Do 4dσ and 5gσ cross in ClNa²⁷⁺?

An electron in ℝ³ has H = −½Δ − 17/r_A − 11/r_B in atomic units, with A and B fixed R apart. In ξ = (r_A+r_B)/R and η = (r_B−r_A)/R, the level 4dσ has axial angular momentum m = 0, one node in ξ and 2 nodes in η, and 5gσ has m = 0, no node in ξ and 4 nodes in η (the names are those of the united atom). Are their energies E(R) ever equal?

Bounds are rounded outwards (lower ones down, upper ones up). The column "apart by at least" and the percentage come from the printed bounds.

4dσ starts from charge 28's 4d as −49/2 − (1309/30)R². 2sσ, 3pσ and 4dσ never cross, so at large R they end at −289/8 (n = 2 on A), −289/18 (n = 3 on A) and −121/8 (n = 2 on B), 4dσ with parabolic numbers n₁ = 1, n₂ = 0. There it is about −121/8 − 17/R + 51/(11R²).
5gσ starts from charge 28's 5g as −392/25 − 3.385R². 1sσ, 2pσ, 3dσ, 4fσ and 5gσ never cross, so at large R they end at −289/2 (n = 1 on A), −121/2 (n = 1 on B), −289/8 (n = 2 on A), −289/18 (n = 3 on A) and −121/8 (n = 2 on B), 5gσ with parabolic numbers n₁ = 0, n₂ = 1. There it is about −121/8 − 17/R − 51/(11R²).
These series put 4dσ lower at small R and 5gσ lower at large R.

With E = −2p²/R², 2r_Ar_B(H−E) is the sum of X = −∂(ξ²−1)∂ + p²(ξ²−1) − 28Rξ on ξ > 1 and Y = −∂(1−η²)∂ + p²(1−η²) − 6Rη on |η| < 1. 4dσ pairs X's second eigenvalue α with Y's third β, and 5gσ the lowest with the fifth. As α + β grows with p and vanishes at the level, a level is above a trial energy exactly when its α + β > 0 there. On Laguerre and Legendre series, X and Y are diagonal plus a sum of squares. Dropping the squares beyond a cut gives exact floors under α and β, and zeroing the coefficients beyond it gives ceilings.
At R = 1 and p = 3.5, 4dσ has α ≤ −14 and β ≤ 13, so α + β ≤ −1; 5gσ has α ≥ −25 and β ≥ 26, so α + β ≥ 1. So 4dσ < −2(3.5/1)² < 5gσ.
At R = 1.5 and p = 5.2, 4dσ has α ≥ −18.2 and β ≥ 19.4, so α + β ≥ 1.2; 5gσ has α ≤ −35.1 and β ≤ 34.8, so α + β ≤ −0.3. So 5gσ < −2(5.2/1.5)² < 4dσ.
Hence they cross between 1 and 1.5. At 1.5, cuts at N Laguerre and L Legendre terms give:
N | L | 5gσ | 4dσ | apart by at least | time
3 | 6 | [−31.3, −22.4] | [−25.0, −22.8] | overlap | 10 ms
3 | 8 | [−25.7, −24.3] | [−23.4, −23.2] | 0.9 | 10 ms
3 | 10 | [−24.50, −24.46] | [−23.25, −23.21] | 1.21 | 10 ms
4 | 12 | [−24.47, −24.46] | [−23.22, −23.21] | 1.24 | 10 ms

Bisecting [1, 1.5], with cuts that enclose each level to 1/30 of their difference before rounding:
R | 4dσ | 5gσ | lower | N, L (each the larger of the two levels')
1.2 | [−25.0, −24.8] | [−23.8, −23.7] | 4dσ | 4, 9
1.4 | [−23.72, −23.71] | [−24.44, −24.41] | 5gσ | 4, 10
1.3 | [−24.269, −24.268] | [−24.189, −24.186] | 4dσ | 4, 11
1.35 | [−23.99, −23.98] | [−24.34, −24.33] | 5gσ | 4, 11
1.32 | [−24.153, −24.151] | [−24.253, −24.251] | 5gσ | 4, 11
1.31 | [−24.210, −24.209] | [−24.221, −24.220] | 5gσ | 4, 12
1.305 | [−24.240, −24.239] | [−24.205, −24.203] | 4dσ | 4, 11
1.308 | [−24.2216, −24.2215] | [−24.2138, −24.2137] | 4dσ | 4, 12
A crossing lies in [1.308, 1.31], a range of 0.15%. The product RE falls as R grows, by the virial theorem, so the energy there is between 1.31×(−24.21)/1.308 ≥ −24.248 and 1.308×(−24.221)/1.31 ≤ −24.184, using long cuts for 4dσ's floor at 1.31 and its ceiling at 1.308.

There, uncertified, 4dσ has kinetic energy 16.6, ⟨ξ⟩ = 1.38 and ⟨η⟩ = 0.52 in its eigenfunctions of X and Y, and 5gσ has 28.5, 1.17 and −0.06, so the slopes differ by 11.9/1.31 ≈ 9.1. Both have m = 0, yet the non-crossing rule fails, because α is a further conserved quantity: about −16.6 for 4dσ and −31.2 for 5gσ.

Since RE falls, on a stretch [x, y] the difference 4dσ − 5gσ is at least (y × 4dσ's floor at y − x × 5gσ's ceiling at x)/y:
on [2.87, 3], (2.87×20.77 − 3×19.69)/3 ≥ 0.179;
on [2.73, 2.87], (2.73×21.08 − 2.87×19.85)/2.87 ≥ 0.201;
on [2.58, 2.73], (2.58×21.4 − 2.73×20.1)/2.73 ≥ 0.124;
on [2.42, 2.58], (2.42×21.9 − 2.58×20.3)/2.58 ≥ 0.241;
on [2.24, 2.42], (2.24×22.4 − 2.42×20.6)/2.42 ≥ 0.133;
on [2.06, 2.24], (2.06×23 − 2.24×20.9)/2.24 ≥ 0.251;
on [1.88, 2.06], (1.88×23.6 − 2.06×21.4)/2.06 ≥ 0.137;
on [1.5, 1.515], (1.5×24.4 − 1.515×23.2)/1.515 ≥ 0.958.
With 3 more such stretches, not shown, that excludes a crossing from 1.5 to 3.